Building Bazley's bound for ¹Σ⁺, ³Σ⁺ and ³Π in He₃⁴⁺ (line with spacings R and 3R/2, R = 1.25 bohr)

Two electrons move in the continuum around fixed nuclei: He(1), He(2) and He(3) lie on a line in that order, with spacings R and 3R/2, where R = 1.25. In atomic units Ĥ = h₁ + h₂ + 1/r₁₂, with h = −∇²/2 − 2/r_He(1) − 2/r_He(2) − 2/r_He(3). Energies omit the nuclear repulsion, 4/1.25 + 4/1.875 + 4/3.125 ≈ 6.613. The point group is C∞v, of whose rotations about the z axis only multiples of 45° are used to sort the states. In each of the sectors ¹Σ⁺ (totally symmetric), ³Σ⁺ and ³Π (transforming like x), the levels are E₀ ≤ E₁ ≤ …, with each multiplet counted once. Which configurations carry the lower bound on E₀?

Bounds are rounded outwards (lower ones down, upper ones up). Gaps and percentages come from the printed numbers.

The states of h below −0.82 are counted by the eigenvalues above 1 of its Birman–Schwinger kernel. Expanding that in 1950 Sturmians, with a bound on the rest, shows that eigenvalue number 32 is at most 0.986, so there are only 31: 11×σ + 6×π + 3×δ + φ. Gaussian orbitals |i⟩ approximate those, and 3×π + 5×σ + δ more, marked °, allow for correlation. Bounds on their residuals prove h ≥ Σ eᵢ|i⟩⟨i| − 0.82(1 − P), where P projects on all 44. These are the main ones used below, with their radius about the centre of charge, their mean inverse distance from each kind of centre (which shows where they sit) and their e:

orbital | √⟨r²⟩ | ⟨1/r_He(1)⟩ | ⟨1/r_He(2)⟩ | ⟨1/r_He(3)⟩ | e
1σ | 1.06 | 1.24 | 1.75 | 0.48 | −4.856
2σ | 1.60 | 0.96 | 0.78 | 1.30 | −3.853
3σ | 1.64 | 1.10 | 1.08 | 1.16 | −3.436
1π | 1.68 | 0.63 | 0.77 | 0.46 | −2.438
4σ | 2.2 | 0.52 | 0.69 | 0.51 | −2.015
2π | 2.3 | 0.50 | 0.52 | 0.57 | −1.832
5σ | 2.6 | 0.50 | 0.57 | 0.58 | −1.697
3π | 3.2 | 0.40 | 0.47 | 0.34 | −1.358
9σ | 4.6 | 0.29 | 0.32 | 0.32 | −0.976
6π | 5.4 | 0.25 | 0.29 | 0.22 | −0.841
13σ° | 2.7 | 0.97 | 1.04 | 0.86 | −0.459
14σ° | 2.9 | 0.84 | 0.82 | 0.55 | −0.382
9π° | 2.9 | 0.56 | 1.07 | 0.41 | −0.209

Without repulsion a configuration has its bare energy, the sum of its e. A state with an electron outside P is only known to lie above −4.856 − 0.82 = −5.676, a ceiling on every bound from these orbitals. Bazley's projection restores part of the repulsion: by Cauchy–Schwarz, 1/r₁₂ is at least the operator that is (Q r₁₂ Q)⁻¹ on a set Q of configurations and 0 elsewhere, so that replacement lowers every level. A bound is set either by an eigenvalue of the matrix inside Q or by something left outside. Q starts from the lowest configuration. Each later step adds the lowest one outside if that holds the bound down, and otherwise the one that gains most at that step. The first few give a certificate: with their bare energies D on a diagonal and a rounded matrix M ≥ Q r₁₂ Q, completing squares in D + M⁻¹ − x leaves as many negative ones as there are eigenvalues below x. That is done with the exact M⁻¹ and shown rounded, without terms under 0.0005, and rounding M and x can leave it a little below the table's row for the same configurations. The conclusions use each table's last row, and not these short certificates.

¹Σ⁺ has 16·17/2 (σ⊗σ) + 9·10/2 (π⊗π) + 4·5/2 (δ⊗δ) + 1·2/2 (φ⊗φ) = 192 configurations. From above, 256 correlated Gaussians give −8.6546, which leaves 1.0574 to recover from bare (1σ)².

added to Q | its bare energy | bound set by | E₀ ≥ | recovered
(1σ)² | −4.856 − 4.856 = −9.712 | Q's matrix | −8.833 | 83.1%
1σ 4σ | −4.856 − 2.015 = −6.871 | Q's matrix | −8.815 | 84.8%
1σ 3σ | −4.856 − 3.436 = −8.292 | Q's matrix | −8.801 | 86.2%
2σ 3σ | −3.853 − 3.436 = −7.289 | Q's matrix | −8.790 | 87.2%
(2σ)² | −3.853 − 3.853 = −7.706 | Q's matrix | −8.783 | 87.9%
(3σ)² | −3.436 − 3.436 = −6.872 | Q's matrix | −8.773 | 88.8%
1σ 13σ° | −4.856 − 0.459 = −5.315 | Q's matrix | −8.766 | 89.5%
all 192 |  | Q's matrix | −8.706 | 95.1%

For the first three, with x = −8.802:

rows of M | rows of M⁻¹, to four decimals | diagonal of D + M⁻¹ − x
1.137  −0.246  −0.237 | 0.9329  0.1115  0.1402 | 0.0229
−0.246  2.192  −0.107 | 0.1115  0.4710  0.0462 | 2.4020
−0.237  −0.107  1.662 | 0.1402  0.0462  0.6247 | 1.1347

The quadratic form is about 2.402(v₂ + 0.046v₁ + 0.019v₃)² + 1.134(v₃ + 0.122v₁)² + 0.0009v₁². Outside Q nothing is below 1σ 2σ at −8.709, so E₀ ≥ −8.802, against the table's −8.801.

³Σ⁺ has 16·15/2 (σ⊗σ) + 9·8/2 (π⊗π) + 4·3/2 (δ⊗δ) = 162 configurations. From above, 256 correlated Gaussians give −8.1830, which leaves 0.5260 to recover from bare 1σ 2σ.

added to Q | its bare energy | bound set by | E₀ ≥ | recovered
1σ 2σ | −4.856 − 3.853 = −8.709 | 1σ 3σ | −8.292 | 79.3%
1σ 3σ | −4.856 − 3.436 = −8.292 | Q's matrix | −8.230 | 91.1%
2σ 3σ | −3.853 − 3.436 = −7.289 | Q's matrix | −8.212 | 94.5%
1σ 5σ | −4.856 − 1.697 = −6.553 | Q's matrix | −8.208 | 95.2%
3σ 5σ | −3.436 − 1.697 = −5.133 | Q's matrix | −8.206 | 95.6%
3σ 14σ° | −3.436 − 0.382 = −3.818 | Q's matrix | −8.205 | 95.8%
3σ 9σ | −3.436 − 0.976 = −4.412 | Q's matrix | −8.204 | 96.0%
all 162 |  | Q's matrix | −8.193 | 98.1%

For the first three, with x = −8.213:

rows of M | rows of M⁻¹, to four decimals | diagonal of D + M⁻¹ − x
2.074  −0.375  −0.526 | 0.5230  0.0932  0.0947 | 0.0270
−0.375  1.889  0.212 | 0.0932  0.5507  −0.0251 | 0.4717
−0.526  0.212  2.697 | 0.0947  −0.0251  0.3912 | 1.3152

The quadratic form is about 1.315(v₃ + 0.072v₁ − 0.019v₂)² + 0.471(v₂ + 0.202v₁)² + 0.0011v₁². Outside Q nothing is below 1σ 4σ at −6.871, so E₀ ≥ −8.213, against the table's −8.212.

³Π has 16·9 (σ⊗π) + 9·4 (π⊗δ) + 4·1 (δ⊗φ) = 184 configurations. From above, 256 correlated Gaussians give −6.6911, which leaves 0.6029 to recover from bare 1σ 1π.

added to Q | its bare energy | bound set by | E₀ ≥ | recovered
1σ 1π | −4.856 − 2.438 = −7.294 | Q's matrix | −6.754 | 89.6%
1σ 3π | −4.856 − 1.358 = −6.214 | Q's matrix | −6.744 | 91.2%
1π 4σ | −2.438 − 2.015 = −4.453 | Q's matrix | −6.738 | 92.2%
2σ 2π | −3.853 − 1.832 = −5.685 | Q's matrix | −6.735 | 92.7%
1σ 9π° | −4.856 − 0.209 = −5.065 | Q's matrix | −6.732 | 93.2%
1σ 6π | −4.856 − 0.841 = −5.697 | Q's matrix | −6.728 | 93.9%
3σ 1π | −3.436 − 2.438 = −5.874 | Q's matrix | −6.726 | 94.2%
all 184 |  | Q's matrix | −6.704 | 97.9%

For the first three, with x = −6.739:

rows of M | rows of M⁻¹, to four decimals | diagonal of D + M⁻¹ − x
1.850  −0.396  −0.256 | 0.5630  0.0723  0.0502 | 0.0080
−0.396  3.050  0.051 | 0.0723  0.3372  0.0005 | 0.8622
−0.256  0.051  2.796 | 0.0502  0.0005  0.3622 | 2.6482

The quadratic form is about 2.648(v₃ + 0.019v₁)² + 0.862(v₂ + 0.084v₁)² + 0.0010v₁². Outside Q nothing is below 1σ 2π at −6.688, so E₀ ≥ −6.739, against the table's −6.738.

Taking out of the full Q every configuration with an orbital of one symmetry lowers the bounds by:

orbitals | ¹Σ⁺ | ³Σ⁺ | ³Π
σ | 1.006 (to bare (1σ)²) | 0.516 (to bare 1σ 2σ) | 0.590 (to bare 1σ 1π)
π | 0.022 | 0.002 | 0.590 (to bare 1σ 1π)
δ | under 0.001 | under 0.001 | 0.006
φ | under 0.001 | unused | under 0.001

The full bounds took 20 s. In the vector that attains each (uncertified), the slack comes from the projected repulsion and from replacing h by e. Those two parts reach from the unrounded bound up to that vector's own true energy, and so need not add up to the gap to the Gaussians' upper bound. That gap is also given relative to the ionization energy (the ion's ground energy, from a separate trial function, less this level's upper bound: −4.851 + 8.654 = 3.803 for ¹Σ⁺, −4.851 + 8.183 = 3.332 for ³Σ⁺, −4.851 + 6.691 = 1.840 for ³Π).

sector | leading weights | true − projected repulsion | ⟨h₁ + h₂⟩ − bare | gap
¹Σ⁺ | (1σ)² 0.950, 1σ 3σ 0.021, 1σ 2σ 0.0095 | 0.9616 − 0.9145 = 0.0471 | 0.0113 | 0.0514 (1.4%)
³Σ⁺ | 1σ 2σ 0.943, 1σ 3σ 0.047, 2σ 3σ 0.0076 | 0.4840 − 0.4813 = 0.0027 | 0.0074 | 0.0100 (0.30%)
³Π | 1σ 1π 0.968, 1σ 2π 0.012, 1σ 3π 0.012 | 0.5618 − 0.5557 = 0.0061 | 0.0076 | 0.0129 (0.70%)